Is there a complete gap above band 3 of a hexagonal lattice with plane group p3m1?

An atom in the infinite continuum has H = −∇² + V with

V = 0.4 [cos x + cos y + cos(x − y)] + 0.3 [sin x − sin y − sin(x − y)] + 0.1 [sin 2x − sin 2y − sin(2x − 2y)].

The coordinates are the phases bᵢ·r of the cell's reciprocal basis, so ∇² = ∂x² + ∂x∂y + ∂y², with energies in units of ħ²b₁²/2m. Reciprocal vectors G = (h, j) have integer entries, and |G|² = h² + hj + j². Bound Δ = min E₄(k) − max E₃(k), over the whole Brillouin zone of the primitive cell.

Bounds are rounded outwards (lower ones down, upper ones up), and squared distances are rounded up. Percentages and bounds on Δ come from the printed numbers, unless marked “before rounding” or “by slope”.

Term by term V ≥ −(0.4×3 + 0.3×3 + 0.1×3) = −2.4, and subdividing the cell proves V ≥ v = −1.12. Treated as separate oscillators (uncertified), the wells give Δ ≈ 0.58.

well at (in units of π) | per primitive cell | V | curvatures κ | quanta √(2κ) | lowest level
(4/3, 2/3) | 1 | −1.12 | 0.170, 0.170 | 0.583, 0.583 | −0.54
(2/3, 4/3) | 1 | −0.08 | 0.430, 0.430 | 0.927, 0.927 | 0.85

Symmetry and time reversal leave 1/12 of the zone, a triangle with corners Γ = (0, 0), M = (1/2, 0) and K = (1/3, 1/3), where |k|² ≤ 1/3. Plane waves up to a cutoff give upper bounds. On the rest H(k) ≥ d(G) = (|G| − |k|max)² − 1.12. If every d exceeds 1.2, subtracting Σ V|G⟩⟨G|V/(d − 1.2) over them (Schur) gives a lower matrix, whose levels below 1.2 are lower bounds at every k. Where a coarse search puts the edges, the two matrices give:

G² up to | waves | least d | E₃ at Γ | E₄ at Γ
3 | 13 | (√4 − 0.577)² − 1.12 ≈ 0.9 | ≤ 0.654, no lower bound | ≤ 0.758, no lower bound
4 | 19 | (√7 − 0.577)² − 1.12 ≈ 3.2 | [0.6255, 0.6272] | [0.7268, 0.7285]
13 | 55 | (√16 − 0.577)² − 1.12 ≈ 10.6 | [0.626649, 0.626653] | [0.727962, 0.727967]

With 55 waves, the symmetry points and corners show that Δ ≤ 0.728 − 0.626 = 0.102:

k | levels for V = 0 | lower bands, roughly | E₃ | E₄
Γ | 0, 1 (×6) | −0.36, 0.63 | [0.626, 0.627] | [0.727, 0.728]
M | 1/4 (×2), 3/4 (×2) | −0.31, 0.28 | [0.553, 0.554] | [0.870, 0.871]
K | 1/3 (×3), 4/3 (×3) | −0.30, 0.30 | [0.439, 0.440] | [1.129, 1.130]

In between, use that H(k) − |k|² is affine in k. Cut the domain into six cells and freeze the three lowest states of each centre. Their top Ritz value is at least E₃ and convex in k, so the corners prove E₃ ≤ 0.655:

corners | top Ritz value there
Γ, (1/8, 0), (1/24, 1/24) | 0.655, 0.623, 0.627
(1/24, 1/24), (1/8, 0), (1/12, 1/12) | 0.627, 0.625, 0.614
(1/12, 1/12), (1/4, 0), (1/6, 1/6) | 0.621, 0.617, 0.568
(1/8, 0), (1/4, 0), (1/12, 1/12) | 0.620, 0.598, 0.626
(1/6, 1/6), M, K | 0.572, 0.628, 0.467
(1/4, 0), M, (1/6, 1/6) | 0.605, 0.582, 0.588

For E₄, cut the domain afresh, and in each cell add to the lower matrix a large multiple of the projector on the centre's three lowest states. That has rank three, so the least eigenvalue μ is still at most E₄. For any point c, μ − |k − c|² is concave in k, so its least value at the corners bounds the whole cell. With rounded entries this gives E₄ ≥ 0.705:

corners | μ there | c | squared distance to c | least difference
Γ, (1/8, 0), (1/24, 1/24) | 0.705, 0.823, 0.773 | Γ | 0, 0.016, 0.006 | 0.705
(1/24, 1/24), (1/8, 0), (1/12, 1/12) | 0.775, 0.820, 0.846 | (1/24, 1/24) | 0, 0.006, 0.006 | 0.775
(1/12, 1/12), (1/4, 0), (1/6, 1/6) | 0.845, 0.866, 0.950 | (1/12, 1/12) | 0, 0.021, 0.021 | 0.845
(1/8, 0), (1/4, 0), (1/12, 1/12) | 0.826, 0.886, 0.836 | (1/8, 0) | 0, 0.016, 0.006 | 0.826
(1/6, 1/6), M, K | 0.949, 0.800, 1.111 | M | 0.084, 0, 0.084 | 0.800
(1/4, 0), M, (1/6, 1/6) | 0.878, 0.849, 0.930 | (0.43, 0) | 0.033, 0.005, 0.054 | 0.844

Conversely, E₃ ≥ 0.6266492 at Γ and E₄ ≤ 0.7279662 there too, so Δ ≤ 0.1013170. The slack is the distance to that, as a share of its size. Now bisect the worst cell repeatedly, each half keeping its parent's bound if that is better. Here the corner values and distances aren't rounded. For comparison, the last column uses only that √(E + 1.12) has slope at most 1 in k, with at least as many cells.

cells | max E₃ ≤ | min E₄ ≥ | Δ ≥ | slack | time | Δ ≥, by slope
1 + 1 | 0.808 | 0.664 | −0.144 | 242% | 11 ms | −1.489
6 + 6 | 0.655 | 0.705 | 0.050 | 51% | 80 ms | −0.412
24 + 24 | 0.62678 | 0.72796 | 0.10118 | 0.14% | 0.3 s | −0.077
100 + 24 | 0.6266525 | 0.7279625 | 0.1013100 | 0.0069% | 0.7 s | 0.052

So 0.1013100 ≤ Δ ≤ 0.1013170, and the gap is complete. Before rounding, the cutoff's uncertainty in the two levels behind the upper bound makes up 97% of this interval. Discarding the cells whose bounds rule them out puts the maximum within 0.0091 of Γ and the minimum within 0.0012 of Γ, up to symmetry. The oscillator estimate is about 5.7 times the gap.

The same proof at other depths gives:

V scaled by | max E₃ | min E₄ | Δ
0.25 | [0.923, 0.924] | [0.769, 0.770] | [−0.155, −0.153]
0.5 | [0.835, 0.836] | [0.809, 0.810] | [−0.027, −0.025]
0.75 | [0.736, 0.737] | [0.761, 0.762] | [0.024, 0.026]
1 | [0.6266492, 0.6266525] | [0.7279625, 0.7279662] | [0.1013100, 0.1013170]

The gap opens between 0.5 and 0.75 times this depth.